A particle in a wavy disc with the harmonics 3 and 4

A hard wall follows (0.6ρ cos t, ρ sin t), with ρ = 1 + 0.1 cos 3t − 0.05 cos 4t. Bound the lowest eigenvalue λ of the continuum −∇² inside.

Bounds, including those on the sums u and v, are rounded outwards (lower ones down, upper ones up). Percentages come from the printed bounds.

The area is 0.60375π, so Faber–Krahn gives λ ≥ 9.578. In polar coordinates, these two sums solve −∇²ψ = k²ψ exactly, for k = 3.29 and 3.41:

u = J₀(3.29r) + 0.15 J₁(3.29r) cos θ − 0.84 J₂(3.29r) cos 2θ + 0.47 J₃(3.29r) cos 3θ − 0.59 J₄(3.29r) cos 4θ
v = J₀(3.41r) + 0.21 J₁(3.41r) cos θ − 0.75 J₂(3.41r) cos 2θ + 0.34 J₃(3.41r) cos 3θ − 0.53 J₄(3.41r) cos 4θ

Along the part of the wall that symmetry doesn't repeat, with each term rounded to four decimals and left out if that gives zero:

t | r, θ | u on the wall | v on the wall
0° | 0.630, 0.0° | 0.1822 + 0.0856 − 0.3098 + 0.0661 − 0.0228 = 0.0013 | 0.1393 + 0.1182 − 0.2885 + 0.0522 − 0.0232 = −0.0020
15° | 0.664, 24.1° | 0.1194 + 0.0765 − 0.2197 + 0.0229 + 0.0030 = 0.0021 | 0.0755 + 0.1047 − 0.2038 + 0.0180 + 0.0030 = −0.0026
30° | 0.739, 43.9° | −0.0139 + 0.0555 − 0.0141 − 0.0638 + 0.0396 = 0.0033 | −0.0585 + 0.0744 − 0.0129 − 0.0498 + 0.0401 = −0.0067
45° | 0.808, 59.0° | −0.1231 + 0.0351 + 0.1839 − 0.1154 + 0.0296 = 0.0101 | −0.1657 + 0.0459 + 0.1674 − 0.0897 + 0.0299 = −0.0122
60° | 0.848, 70.9° | −0.1806 + 0.0203 + 0.3148 − 0.1071 − 0.0146 = 0.0328 | −0.2209 + 0.0260 + 0.2845 − 0.0828 − 0.0147 = −0.0079
75° | 0.885, 80.9° | −0.2283 + 0.0088 + 0.3858 − 0.0634 − 0.0571 = 0.0458 | −0.2657 + 0.0111 + 0.3463 − 0.0488 − 0.0572 = −0.0143
90° | 0.950, 90.0° | −0.2996 + 0.4081 − 0.0880 = 0.0205 | −0.3302 + 0.3613 − 0.0877 = −0.0566
105° | 1.023, 99.1° | −0.3579 − 0.0046 + 0.3772 + 0.0797 − 0.0873 = 0.0071 | −0.3785 − 0.0047 + 0.3276 + 0.0603 − 0.0863 = −0.0816
120° | 1.031, 109.1° | −0.3629 − 0.0090 + 0.3105 + 0.1473 − 0.0260 = 0.0599 | −0.3823 − 0.0090 + 0.2691 + 0.1113 − 0.0257 = −0.0366
135° | 0.924, 121.0° | −0.2735 − 0.0250 + 0.1923 + 0.1484 + 0.0452 = 0.0874 | −0.3070 − 0.0303 + 0.1712 + 0.1138 + 0.0451 = −0.0072
150° | 0.739, 136.1° | −0.0139 − 0.0555 − 0.0141 + 0.0638 + 0.0396 = 0.0199 | −0.0585 − 0.0744 − 0.0129 + 0.0498 + 0.0401 = −0.0559
165° | 0.574, 155.9° | 0.2886 − 0.0796 − 0.1834 − 0.0161 + 0.0018 = 0.0113 | 0.2486 − 0.1110 − 0.1718 − 0.0127 + 0.0018 = −0.0451
180° | 0.510, 180.0° | 0.4107 − 0.0865 − 0.2321 − 0.0387 − 0.0106 = 0.0428 | 0.3754 − 0.1217 − 0.2185 − 0.0307 − 0.0108 = −0.0063

A fine grid with a bound on the second derivative proves u ≥ 0.0011 and v ≤ −0.0020 on the whole wall. As v(0) = 1, a nodal domain of v lies inside, so λ ≤ 3.41² = 11.6281. If u were negative somewhere inside, that nodal domain would have the level 3.29², and so by Faber–Krahn an area of at least 0.5342π. For r ≤ 0.3, |Jₘ(x)| ≤ (x/2)ᵐ/m! gives u ≥ J₀(0.987) − 0.188 > 0. The remaining area 0.51375π is too small. So u is positive, and by Barta λ ≥ 3.29² = 10.8241. Linear programs for the coefficients, which must leave a margin for the gaps in the grid, give:

highest order | lower | upper | gap/upper | time
0 | 5.34 | none found | – | 0.2 s
1 | 6.0 | 17.7 | 66% | 0.4 s
2 | 9.3 | 12.6 | 26% | 0.3 s
4 | 10.86 | 11.54 | 5.9% | 0.6 s
7 | 11.07 | 11.33 | 2.3% | 0.9 s
11 | 11.154 | 11.246 | 0.82% | 1.1 s
17 | 11.181 | 11.218 | 0.33% | 1.5 s

The best lower bound, 11.181, beats Faber–Krahn by 17%.